TM gap above band 4 of a rectangular photonic crystal of round rods, with plane group pg

Light in the plane of an infinite crystal obeys −∇²E = (2πν)² εE, for the field perpendicular to the plane, where ν is 1 over the vacuum wavelength. The cell is spanned by perpendicular vectors of lengths 1 and 0.8. With centres in fractional coordinates, ε = 12 in discs of radius 0.06 centred at (0.1, 0.7) and (0.9, 0.2); ε = 12 in discs of radius 0.08 centred at (0.45, 0) and (0.55, 1/2); and ε = 1 elsewhere. Bound max ν₄(k) and min ν₅(k) over the Brillouin zone.

Bounds, including that on |k|, are rounded outwards (lower ones down, upper ones up). So are the percentages that bound gap/midgap, which come from the printed bounds on ν.

Wave vectors are listed in the reciprocal basis, so exp(2πi G·r) is periodic for integers G = (h, j), and |G|² = h² + 1.5625j². The discs fill f = 2×π×0.06²/0.8 ≈ 0.02827 and 2×π×0.08²/0.8 ≈ 0.05027 of the cell. So ε has mean 1.864 and Fourier coefficients 11 × Σ f F S, where F = 2J₁(x)/x at x = 2π|G| × radius, and S is the mean of exp(−2πi G·r) over the centres. These are the first few, with each entry calculated from unrounded values:

G | G² | x | F | S | coefficient
(1, 0) | 1 | 0.38, 0.50 | 0.982, 0.969 | 0.809, −0.951 | −0.262
(0, 1) | 1.5625 | 0.47, 0.63 | 0.972, 0.951 | 0, 0 | 0
(1, 1) | 2.5625 | 0.60, 0.80 | 0.955, 0.921 | 0.559 + 0.182i, −0.309i | 0.166 − 0.103i
(2, 0) | 4 | 0.75, 1.01 | 0.931, 0.879 | 0.309, 0.809 | 0.483
(2, 1) | 5.5625 | 0.89, 1.19 | 0.904, 0.834 | 0.905 + 0.294i, 0.588i | 0.254 + 0.354i
(0, 2) | 6.25 | 0.94, 1.26 | 0.893, 0.815 | −0.809 − 0.588i, 1 | 0.226 − 0.163i
(1, 2) | 7.25 | 1.02, 1.35 | 0.877, 0.788 | −0.655 − 0.476i, −0.951 | −0.593 − 0.130i

Write [g] for a function's matrix in the kept plane waves. Ritz's method, with [ε], gives upper bounds. By Cauchy–Schwarz, multiplication by a positive g is at least the operator that is [1/g]⁻¹ on those waves and 0 on the rest. Apply that to g = c − ε, with a constant c > 12. The omitted waves then decouple and see ε = c. So replacing [ε] by c − [1/g]⁻¹ gives lower bounds, so long as each omitted wave has |k + G|² ≥ cν².

Symmetry and time reversal leave 1/4 of the zone, a quadrilateral with corners Γ = (0, 0), X = (1/2, 0), Y = (0, 1/2) and S = (1/2, 1/2). There |k| ≤ 0.801, so c = (least omitted |G| − 0.801)²/1.15², rounded down, serves up to ν = 1.15. Where a coarse search puts the edges:

waves | next G² | c | ν₄ at X | ν₅ at (0, 1/4) | time
15 | 6.25 | 2.18 | ≤ 0.828, no lower bound | ≤ 1.037, no lower bound | 3 ms
47 | 18.0625 | 8.99 | ≤ 0.768, no lower bound | ≤ 1.023, no lower bound | 6 ms
133 | 55.0625 | 33.1 | [0.729, 0.750] | [0.995, 1.010] | 57 ms
353 | 140.5625 | 92.4 | [0.7437, 0.7481] | [1.0046, 1.0070] | 1.0 s

With 353 waves, the symmetry points and corners have:

k | vacuum ν² | ν₄ | ν₅
Γ | 0, 1 (×2), 25/16 (×2) | [0.714, 0.719] | [1.011, 1.015]
X | 1/4 (×2), 29/16 (×4) | [0.743, 0.749] | [1.073, 1.077]
Y | 0.39 (×2), 1.39 (×4) | [0.661, 0.665] | [1.041, 1.045]
S | 0.64 (×4), 2.64 (×4) | [0.588, 0.591] | [1.068, 1.072]

The quadratic form is convex in k. So on a triangle, the top Ritz value in the centre's four lowest states is greatest at a corner, and bounds ν₄ from above. Five triangles give ν₄ ≤ 0.7755:

corners | its ν there
Γ, Y, (1/4, 1/4) | 0.7744, 0.7126, 0.7215
Γ, X, (1/4, 1/4) | 0.7409, 0.7752, 0.7313
(1/4, 1/4), Y, S | 0.7281, 0.7197, 0.6236
(1/4, 1/4), X, (1/2, 1/4) | 0.7189, 0.7755, 0.7154
(1/4, 1/4), (1/2, 1/4), S | 0.7304, 0.7132, 0.6139

For ν₅, take the lower-bound form, replace it by its tangent in k at the centre, and add a large penalty, of rank four, on its own four lowest states there. The least eigenvalue is then at most ν₅², and concave in k, so it's least at a corner. Five triangles give ν₅ ≥ 0.9587:

corners | its ν there
Γ, (0, 1/4), (1/4, 1/4) | 0.9846, 0.9925, 1.0065
Γ, X, (1/4, 1/4) | 0.9587, 1.0473, 1.0102
(0, 1/4), Y, (1/4, 1/4) | 0.9920, 1.0082, 1.0045
(1/4, 1/4), Y, S | 1.0111, 0.9869, 1.0277
(1/4, 1/4), X, S | 1.0194, 1.0277, 1.0078

Now bisect the worst cell repeatedly, each half keeping its parent's bound if that is better.

triangles | max ν₄ ≤ | min ν₅ ≥ | gap/midgap ≥ | time
2 + 2 | 0.8230 | 0.8995 | 8.8% | 0.6 s
5 + 5 | 0.7755 | 0.9587 | 21.1% | 2.1 s
20 + 20 | 0.7485 | 1.0007 | 28.8% | 9.3 s
80 + 80 | 0.7481 | 1.0045 | 29.2% | 40 s

So 0.7481 < ν < 1.0045 has no TM mode. Conversely ν₄ ≥ 0.7437 at X and ν₅ ≤ 1.0070 at (0, 1/4), which encloses both edges and limits the ratio to 30.1%. Before rounding, the cutoff's uncertainty in those two levels makes up nearly all of the enclosures' combined width. Those two Ritz states hold 83% and 24% of their electric energy where ε = 12.

TE modes fill this gap: band 2 runs from below 0.477 at X to above 0.869 at Γ and band 4 runs from below 0.759 at S to above 1.149 at X.

With 147 waves and other sizes:

radius | max ν₄ | min ν₅
0.045, 0.065 | [0.831, 0.882] | [1.040, 1.055]
0.055, 0.075 | [0.754, 0.788] | [1.007, 1.027]
0.065, 0.085 | [0.691, 0.716] | [0.964, 0.994]
0.075, 0.095 | [0.638, 0.660] | [0.910, 0.941]

Raising ε anywhere lowers every frequency, so 0.882 < ν < 0.91 stays free of TM modes even if each radius errs independently by up to 0.015.